Closed-form bounds for a benzenoid C₂₅H₁₅ radical of six rings in the Hubbard model

The molecule is C₂₅H₁₅, with the SMILES [CH]1C=C2C(=CC3=CC=CC4=C3C2=CC2=CC=CC=C24)C2=CC=CC=C12. Its 25 carbons, numbered in that order, have one π orbital each, and the 30 bonds are 1–2–…–19, 20–21–22–23–24–25, 1–25, 3–12, 4–20, 6–11, 10–19, 14–19 and 20–25. The Hamiltonian is H = −t Σ hᵢⱼ + U Σ nᵢ↑nᵢ↓, where hᵢⱼ = Σσ (c†ᵢσ cⱼσ + h.c.) hops along a bond. Here t = 1 and U = 4, so energies are in units of t.

We bracket E₀, the lowest energy of this finite lattice model with 25 π electrons, from the bond graph and its spectrum. Working figures are rounded, while bounds come from interval arithmetic.

Bounds are rounded outwards (lower ones down, upper ones up), and working figures to the nearest. Gaps and percentages come from the printed bounds.

The graph is bipartite, with the 13 atoms 1, 3, 5, 7, 9, 11, 13, 15, 17, 19, 20, 22 and 24 on one sublattice and 12 on the other, so by Lieb's theorem the ground state has spin 1/2. Its adjacency matrix A has one zero eigenvalue, and the others are ±x, where y = x² solves y¹² − 30y¹¹ + 390y¹⁰ − … + 1101 = 0. So x = 2.5903, 2.3280, 2.0392, 1.8306, 1.5435, 1.4510, 1.2885, 1.1640, 1.0914, 0.8458, 0.7061 and 0.6732. Dropping the repulsion gives E₀ ≥ −2Σx ≥ −35.104.

Langer and Mattis's bound splits H − 25 by spin, into two copies of Tσ + Σsᵢ(nᵢσ − ½), where Tσ is one spin's hopping and sᵢ = 2nᵢ,−σ − 1 = ±1 is conserved. With s the diagonal matrix of those signs, each is at least −½tr√(A² + 1 − (As + sA)). Changing sign on one sublattice reverses only the last term, so by concavity it can be dropped:
E₀ ≥ 25 − tr√(A² + 1) ≈ 25 − 2(2.7766 + 2.5337 + 2.2712 + 2.0859 + 1.8391 + 1.7622 + 1.6310 + 1.5346 + 1.4803 + 1.3097 + 1.2242 + 1.2055) − 1 = −19.3080, and the certified bound is E₀ ≥ −19.309.

Counting closed walks avoids the eigenvalues. From tr A² = 60, Jensen's inequality gives E₀ ≥ 25 − 25√(12/5 + 1) ≥ −21.098. The graph has 30 bonds, 45 two-bond paths, 69 three-bond paths, 10 three-armed stars and six 6-cycles, so tr A⁴ = 2×30 + 4×45 = 240 and tr A⁶ = 2×30 + 12×45 + 6×69 + 12×10 + 12×6 = 1206. The Gauss rule with these moments of y = x² has nodes at the roots of 80y² − 525y + 492, 1.1326 and 5.4299, with weights 17.6268 and 7.3732. It can only overestimate √(y + 1), whose fourth derivative is negative, so E₀ ≥ −19.438, which recovers 93% of the 1.789 that Jensen lost.

For upper bounds, let the two spins fill the negative levels of −A with opposite staggered potentials ±Δ. At Δ = 1.5, with ω = √(x² + Δ²), each eigenvalue ±x contributes −x²/ω to the hopping energy and Δ/ω to the total staggered moment.

x | eigenvalues | ω | x²/ω | Δ/ω
2.5903 | 2 | 2.9933 | 2.2416 | 0.5011
2.3280 | 2 | 2.7694 | 1.9570 | 0.5416
2.0392 | 2 | 2.5315 | 1.6426 | 0.5925
1.8306 | 2 | 2.3667 | 1.4159 | 0.6338
1.5435 | 2 | 2.1523 | 1.1069 | 0.6969
1.4510 | 2 | 2.0870 | 1.0088 | 0.7187
1.2885 | 2 | 1.9774 | 0.8396 | 0.7586
1.1640 | 2 | 1.8987 | 0.7136 | 0.7900
1.0914 | 2 | 1.8550 | 0.6421 | 0.8086
0.8458 | 2 | 1.7220 | 0.4154 | 0.8711
0.7061 | 2 | 1.6579 | 0.3007 | 0.9048
0.6732 | 2 | 1.6441 | 0.2757 | 0.9124
0.0000 | 1 | 1.5000 | 0.0000 | 1.0000

The hopping energy is −25.1198, and the moment per atom is m = 0.73841. Each atom's double occupancy is (1 − mᵢ²)/4, and uneven moments only lower the total, so this spin-density wave's repulsion is at most 25(1 − m²) ≈ 11.3688, and E₀ ≤ −13.751. A self-consistent unrestricted determinant reaches −13.790, with |n↑ − n↓| = 0.77 (1, 5, 7, 9, 13, 15, 24), 0.76 (2, 8, 16, 17, 18, 21, 22, 23), 0.68 (3, 4, 10, 12, 19, 20) and 0.67 (6, 11, 14, 25) on the atoms in brackets.

A product of singlets puts the six-electron ground state on the hexagons {1, 2, 3, 4, 20, 25}, {6, 7, 8, 9, 10, 11} and {14, 15, 16, 17, 18, 19} (at most −3.6687 each) and the two-electron one on 12–13, 21–22 and 23–24 (2 − √8 = −0.8284 each), and leaves one electron on atom 5. The other nine bonds average to zero, so E₀ ≤ −13.491.

With the unrestricted determinant, −19.309 ≤ E₀ ≤ −13.790, a gap of 40% of that state's binding energy from separate atoms. Redoing the closed-form constructions at other U gives:

U | E₀ ≥ | ≤ spin-density wave | ≤ product of singlets | gap to the best of these
0.5 | −32.257 | −31.983 | −27.122 | 0.86%
1 | −29.708 | −28.868 | −24.487 | 2.9%
2 | −25.419 | −22.692 | −19.936 | 12%
8 | −12.562 | −7.322 | −7.560 | 66%
16 | −7.093 | −3.726 | −3.919 | 81%